Lower bounds from smaller clusters, for ⁷Li p̄ K⁻ K⁻

Four point charges move in continuous three-dimensional space, with H = Σ pᵢ²/2mᵢ + Σᵢ<ⱼ qᵢqⱼ/rᵢⱼ and ħ = 1. Particles 1 to 4 are ⁷Li, p̄, K⁻, K⁻, with charges +3, −1, −1, −1 and masses 61.84, 8.88, 4.672, 4.672 in muon masses, so that energies are in muonic hartree. Only Coulomb forces act, and nothing decays. E is the bottom of the spectrum, at zero total momentum, with identical particles symmetric in space. Labels such as 12 name groups of particles. Bound E by splitting H.

Bounds are rounded outwards (lower ones down, upper ones up), with each ν in the sums over pairs rounded down. Gaps, and percentages of them, come from the printed numbers.

If H is split into pieces, E is at least the sum of their ground energies. An attraction −g/r with kinetic energy νk²/2, where the momentum k is conjugate to the separation, has the ground energy −g²/(2ν). An isolated pair has ν = 1/mᵢ + 1/mⱼ:
attracting pairs | g | ν | energy alone
12 | 3 | 1/61.84 + 1/8.88 | −34.94
13, 14 | 3 | 1/61.84 + 1/4.672 | −19.55

Drop the repulsions (23, 24, 34) and divide each particle's kinetic energy equally among its attractions. Rounded down, the pairs get ν₁₂ = 0.1180; ν₁₃ = ν₁₄ = 0.2194, so E ≥ −½[9/0.1180 + 2 × 9/0.2194] ≥ −79.16. Better, particle 1 gives all to 12. Then ν₁₂ = 0.1287; ν₁₃ = ν₁₄ = 0.2140, and E ≥ −½[9/0.1287 + 2 × 9/0.2140] ≥ −77.03.

At zero total momentum p₁ can be eliminated, and any combination Σcₙpₙ with cⱼ − cᵢ = 1 (and c₁ = 0) is conjugate to the separation of i and j. A semidefinite program picks
k₁₂ = p₂ + 0.08p₃ + 0.08p₄, ν₁₂ = 0.1283
k₁₃ = 0.025p₂ + p₃ + 0.034p₄, ν₁₃ = 0.228
k₁₄ = 0.025p₂ + 0.034p₃ + p₄, ν₁₄ = 0.228
To three decimals, Σνk² is 0.129p₂² + 0.229p₃² + 0.229p₄² + 0.032p₂·p₃ + 0.032p₂·p₄ + 0.033p₃·p₄, and twice the kinetic energy is 0.129p₂² + 0.23p₃² + 0.23p₄² + 0.032p₂·p₃ + 0.032p₂·p₄ + 0.032p₃·p₄. Unrounded, the latter minus the former is positive semidefinite. So E ≥ −½[9/0.1283 + 2 × 9/0.228] ≥ −74.55.

A triple can also keep part of a repulsion. Each takes a positive part of the kinetic form, which fixes its three ν (rounded here, with their shares of the isolated values; the rest of each is spent in triples that lack that pair). Its energy is at least inf (hφ)/φ for its Hamiltonian h and any φ > 0 (Barta). Here log φ is a polynomial of 255 terms in compactified distances, and Bernstein expansions verify the infimum. With optimized shares:
123 (and likewise 124): potential −1.5/r₁₂ − 1.65/r₁₃ + 1/r₂₃, with ν₁₂ = 0.06439 (50%), ν₁₃ = 0.11404 (50%), ν₂₃ = 0.14623 (45%). Its pair 12 alone would have −17.47, and the triple is above −20.294.
134: potential −1.35/r₁₃ − 1.35/r₁₄ + 1/r₃₄, with ν₁₃ = 0.1161 (50%), ν₁₄ = 0.1161 (50%), ν₃₄ = 0.1933 (45%). Its pair 13 alone would have −7.849, and the triple is above −9.696.
So E ≥ −2 × 20.294 − 9.696 ≥ −50.29.

From above, 200 correlated Gaussians give E ≤ −49.80, in ball arithmetic. Relative to that energy:
pieces | E ≥ | gap | seconds
pairs, equal shares | −79.16 | 59% | –
pairs, tuned shares | −77.03 | 55% | –
pairs, mixed momenta | −74.55 | 50% | 0.03
triples | −50.29 | 0.98% | 34
Thus −50.29 ≤ E ≤ −49.80, from the row for triples. Triples close 98% of the gap that pairs leave.

The rest is uncertified. The triples' own trial energies add up to −50.15, so up to about 29% of their gap comes from bounding them, and the rest from the splitting. With the repulsions dropped, the best triples would give about −74.3. In the Gaussian state the repulsion is 14.4 (23, 24) and 4.92 (34), or 78% of the pairs' gap of 24.75. Each triple's mean in that state exceeds its bound. The last column is the loss, relative to |E|, of the best splitting without that triple and its copies.
triple | mean | excess, over all copies | loss without it
123 (×2) | −20.130 | 0.328 | 33%
134 | −9.545 | 0.151 | 11%

The relaxations' optimal ⟨1/r⟩, beside the Gaussian state's:
pairs | coupling | pairs' optimum | triples' optimum | Gaussians
12 | −3 | 23.4 | 22 | 22.0
13, 14 | −3 | 13.2 | 8.9 | 8.82
23, 24 | +1 | dropped | 7.0 | 7.20
34 | +1 | dropped | 4.7 | 4.92